A spin-6 Bose gas with collision energies 7, 1, 5, 3, 7, 0, 3: bounds for all particle numbers

N bosons of spin f = 6 share one spatial mode, so each has 13 states. With n_F the number of pairs of total spin F = 0, 2, 4, 6, 8, 10, 12,
H = 7 n₀ + n₂ + 5 n₄ + 3 n₆ + 7 n₈ + 3 n₁₂.
Bound the ground-state energy E_N for every N, and the energy per pair e = lim 2E_N/N².

Bounds are rounded outwards (lower ones down, upper ones up), and the certificate's constant and x_F terms down. Gaps and percentages come from the printed numbers.

The energy per pair is linear in the fractions x_F of pairs with each F, and any condensate bounds it from above. In one Zeeman state the x_F are squared Clebsch–Gordan coefficients, and the energies are about 3 for |6⟩, 1.565 for |5⟩, 3.598 for |4⟩, 3.122 for |3⟩, 3.453 for |2⟩, 2.964 for |1⟩ and 3.341 for |0⟩. The lowest has x = (0, 0, 0, 0, 0, 11/23, 12/23). Among all superpositions of two Zeeman states, the following have the two lowest interior minima. The state √p |5⟩ + √(1 − p) |0⟩ has at most (36/23) p² + 3.3414 (1 − p)² + (1149/391) p(1 − p), which is at most 1.561 at p = 0.951. The state √p |6⟩ + √(1 − p) |3⟩ has at most 3 p² + 3.1222 (1 − p)² + (30/23) p(1 − p), which is at most 1.856 at p = 0.513. Varying all 13 amplitudes gives e ≤ 1.561, with x ≈ (0.0003, 0.0002, 0.0002, 0.0405, 0.0002, 0.4805, 0.4781).

For k = 1, …, 12, the rank-k multipole's square, N + 2 Σ R_k(F) n_F with the 6j symbol R_k(F) = 13{6 6 F; 6 6 k}, isn't negative. So G_k = Σ R_k(F) x_F ≥ −1/(N − 1), which tends to 0. Minimizing over the x_F under such conditions bounds e from below. Start from e ≥ 0 at x₁₀ = 1, and each time impose the violated one that gains most.
1. G₃ = (−308 x₀ − 184 x₂ + 19 x₄ + 140 x₆ + 58 x₈ − 132 x₁₀ + 121 x₁₂)/308 is −3/7 there. Imposing G₃ ≥ 0 gives e ≥ 1.455, at x₆ = 33/68 and x₁₀ = 35/68. In its place, G₂ (which was −0.36) would give 0.311 and G₄ (which was −0.034) would give 0.084.
2. G₂ = (770 x₀ + 609 x₂ + 280 x₄ − 105 x₆ − 370 x₈ − 275 x₁₀ + 484 x₁₂)/770 is −0.25 there. Imposing G₂ ≥ 0 gives e ≥ 1.523, at x₆ = 121/646, x₁₀ = 385/782 and x₁₂ = 140/437. In its place, G₄ (which was −0.15) would give 1.523, G₈ (which was −0.097) would give 1.523 and G₁ (which was −0.083) would give 1.469.
All 12 now hold. As Σ x_F = 1,
7 x₀ + x₂ + 5 x₄ + 3 x₆ + 7 x₈ + 3 x₁₂ ≥ 1.5227 + 3.33 G₃ + 0.269 G₂ + 8.5383 x₀ + 1.2538 x₂ + 3.174 x₄ + 4.9794 x₈,
so for every N, 1.5227 N(N − 1) − 3.599 N ≤ 2E_N ≤ 1.561 N(N − 1). This certificate is rounded. The unrounded one, which isn't printed, proves the stronger 1.523.

Unrounded, the best condensate has, for k ≤ 8, G₁ ≈ 0.54, G₂ ≈ 0.12, G₃ ≈ 0, G₄ ≈ 0.073, G₅ ≈ 0.20, G₆ ≈ 0.23, G₇ ≈ 0.13, G₈ ≈ 0.048. With its energy rounded up to 1.561, the excess of 0.0383 over 1.5227 comes from the certificate's terms (multiplier times value in the unrounded state), led by 0.269·0.124 for G₂ (87%), 8.5383·0.000250 for x₀ (6%) and 4.9794·0.000245 for x₈ (3%). The other 4% is rounding and smaller terms.

Any q of the bosons have at least the q-particle ground energy, so that energy per pair also bounds e. It can be taken for the plain H, or after subtracting the best multiples of the G_k.
q | levels | e ≥, plain | e ≥, with G_k | gap | time
2 | 7 | 0.000 | 1.523 | 2.3% | 1 ms
3 | 25 | 0.782 | 1.523 | 2.3% | 60 ms
4 | 86 | 1.043 | 1.523 | 2.3% | 0.2 s
6 | 676 | 1.252 | 1.523 | 2.3% | 0.7 s
Gaps are shares of 290/91 − 1.561, the gain over the mean pair energy. So 1.523 ≤ e ≤ 1.561, with the lower bound from the unrounded certificate. With the energy capped at that upper bound, the linear program proves that the optimal condensate has x₀ ≤ 0.005 and a spin per boson, √(42 G₁), of 3.63 to 4.89.

At finite N, the bounds on E_N are:
N | ≥ (same certificate) | ≥ (linear program at this N) | ≤ (diagonalization) | ≤ (condensate)
4 | 1.9 | 1.9 | 6.3 | 9.4
5 | 6.2 | 6.2 | 11.8 | 15.7
6 | 12.0 | 12.0 | 18.8 | 23.5
8 | 28.2 | 28.2 | 37.6 | 43.8
9 | 38.6 | 38.6 | 49.4 | 56.2